Weighted clusters for the spin-1/2 ring-exchange model on the square-kagome lattice, J = (0.2, 1), K = 0.2

Spins 1/2 sit on the infinite square-kagome lattice (corner-sharing triangles around squares and octagons). Its 2D cell has six sites (A1, A2, B1 to B4), and B2(0,1) is B2 shifted by (0,1) cells. Each cell's twelve bonds form two symmetry classes:
class 1, J₁ = 0.2: A1–B1, A1–B2(0,1), A1–B3, A1–B4(0,1), A2–B1(−1,0), A2–B2(−1,0), A2–B3, A2–B4 (making a connected net)
class 2, J₂ = 1: B1–B2, B1–B3, B2–B4, B3–B4 (making squares)
H = Σ J Sᵢ·Sⱼ + K Σ R counts each bond once, with K = 0.2 and ħ = 1. Each cell has a term R on the ring B1–B2–B4–B3. It is the cyclic permutation of the four spins plus its inverse. Bound the ground-state energy per site, e.

Bounds are rounded outwards (lower ones down, upper ones up). Gaps and percentages come from the printed numbers.

Let c₁, c₂ be the means of ⟨S·S⟩ over each class and r that of ⟨R⟩ over the rings. Then e = (4/15)c₁ + (2/3)c₂ + (1/30)r. One bond has S·S = −3/4, 1/4 at total spin 0, 1, with levels −0.15, 0.05 in class 1; −0.75, 0.25 in class 2. R lies between −2 and 2. Term by term, e ≥ −(4/3) × 0.15 − (2/3) × 0.75 − (1/6) × 0.4 > −0.7667.

Any state bounds e from above. These repeat a unit along the given cell vectors, perhaps with commuting or disjoint gates on top, so that interval arithmetic can evaluate them on the infinite lattice.
optimized unit | repeated by | e ≤
six unentangled spins | (1,0) (0,1) | −0.1699
one 12-site cluster | (1,0) (0,2) | −0.2749
one 12-site cluster joined by three 4-site gates | (1,1) (1,−1) | −0.2774

For Anderson's cluster bound, spread one cell's total couplings, 1.6 for c₁, 4 for c₂ and 0.2 for r, over the matching terms in a cluster, to make an operator W. Averaged over its symmetry copies, ⟨W⟩ = 6e in the ground state, so e ≥ λ/6 for its lowest eigenvalue λ. The weights can be tuned, and other terms added with weights that cancel over equivalent places, since neither changes that average. These are six of 44 clusters tried with tuned weights, each the best trade-off of bound and simplicity in its size range, except V, picked as a weaker contrast:
I, a triangle with four of its six neighbours: A1, B1, B3, B2, B4, A2, A2(1,0)
II, a class-2 square with its four neighbours: B1, B2, B4, B3, A1, A2, A1(0,−1), A2(1,0)
III, B1 with its four neighbours and five further sites: B1, B2, B3, B4, A1, A2(1,0), A2, A1(0,−1), B2(0,1), B3(1,0)
IV, a triangle with its six neighbours and four further sites: A1, B1, B3, B2, B4, A1(0,−1), B2(0,1), B4(0,1), B1(0,1), B3(0,1), A1(0,1), A2, A2(1,0)
V, A1 with its four neighbours and eight further sites: A1, B1, B3, B2(0,1), B4(0,1), B2, B4, B1(0,1), B3(0,1), A2, A2(1,0), A2(0,1), A2(1,1)
VI, A1 with its four neighbours and ten further sites: A1, B1, B3, B2(0,1), B4(0,1), B2, B4, B1(0,1), B3(0,1), A1(0,1), A1(0,−1), A2, A2(1,0), A2(0,1), A2(1,1)

The table has certified lower bounds on e, with the number of free weights in brackets. The gap is from a row's best bound to the best trial state's energy, relative to 0.2857, that state's depth below the infinite-temperature energy 1/120.
cluster | sites | bonds by class | equal weights | tuned weights | added pair terms | added four-site terms | gap | seconds
I | 7 | 6+4 | −0.2923 | −0.2905 (4) | −0.2892 (6) | −0.2889 (30) | 4.0% | 0.2
II | 8 | 8+4 | −0.2852 | none free | none free | none free | 2.7% | 0.1
III | 10 | 10+4 | −0.3081 | −0.2852 (5) | −0.2852 (11) | −0.2852 (87) | 2.7% | 0.6
IV | 13 | 12+8 | −0.2879 | −0.2848 (11) | −0.2835 (24) | not run | 2.1% | 3
V | 13 | 12+8 | −0.2895 | −0.2858 (4) | −0.2848 (6) | not run | 2.6% | 0.6
VI | 15 | 16+8 | −0.2842 | −0.2831 (5) | −0.2822 (10) | not run | 1.7% | 11
On VI, tuned weights close 16% of the gap from −0.2842 and added pair terms 13%.

Number the sites of II from 1 to 8. Equal weights put 0.2 for c₁ on 1–5, 1–8, 2–7, 2–8, 3–6, 3–7, 4–5, 4–6; 1 for c₂ on 1–2, 1–4, 2–3, 3–4; 0.2 for r on 1–2–3–4. For total Sᶻ = 0, 1, 2, 3, 4, W's lowest levels are −1.7106, −1.7106, −1.6079, −1.2000, 1.8000. Interval Cholesky factorization proves W ≥ −1.7107, so e ≥ −0.2852.

The best lower bound is the table's entry for VI with added pair terms, whose certificate isn't printed. So −0.2822 ≤ e ≤ −0.2774, which is 0.1075 to 0.1123 below the unentangled state's −0.1699. Diagonalizing 18 sites with periods (1,1) (1,−2) gives an uncertified −0.2829, which the lower bound rules out for the infinite lattice.
uncertified mean | optimum of cluster VI | best trial state | difference × coefficient in e
c₁ | −0.1844 | −0.1719 | 0.0033
c₂ | −0.2580 | −0.2487 | 0.0062
r | −1.8292 | −1.9741 | −0.0048
The last column adds up to 0.0047, which differs from cluster VI's gap of 0.0048 owing to rounding.

Retuning cluster IV, without added terms, at other values of K gives these bounds, beside its uncertified means:
K | e ≥ | c₁ | c₂ | r
−0.4 | −0.4693 | −0.02 | −0.50 | 1.99
−0.2 | −0.4031 | −0.02 | −0.50 | 1.98
0 | −0.3370 | −0.03 | −0.49 | 1.98
0.4 | −0.3510 | −0.20 | −0.25 | −1.99
0.6 | −0.4175 | −0.19 | −0.25 | −1.99
1 | −0.5505 | −0.19 | −0.25 | −2.00
Used as a trial state at another K, the original ground state has energy e + ((1/6)r)(K − 0.2), which can't be below that row's bound. Since e ≤ −0.2774, K = 0 gives r ≤ (−0.3370 + 0.2774)/(−1/30) ≤ 1.788.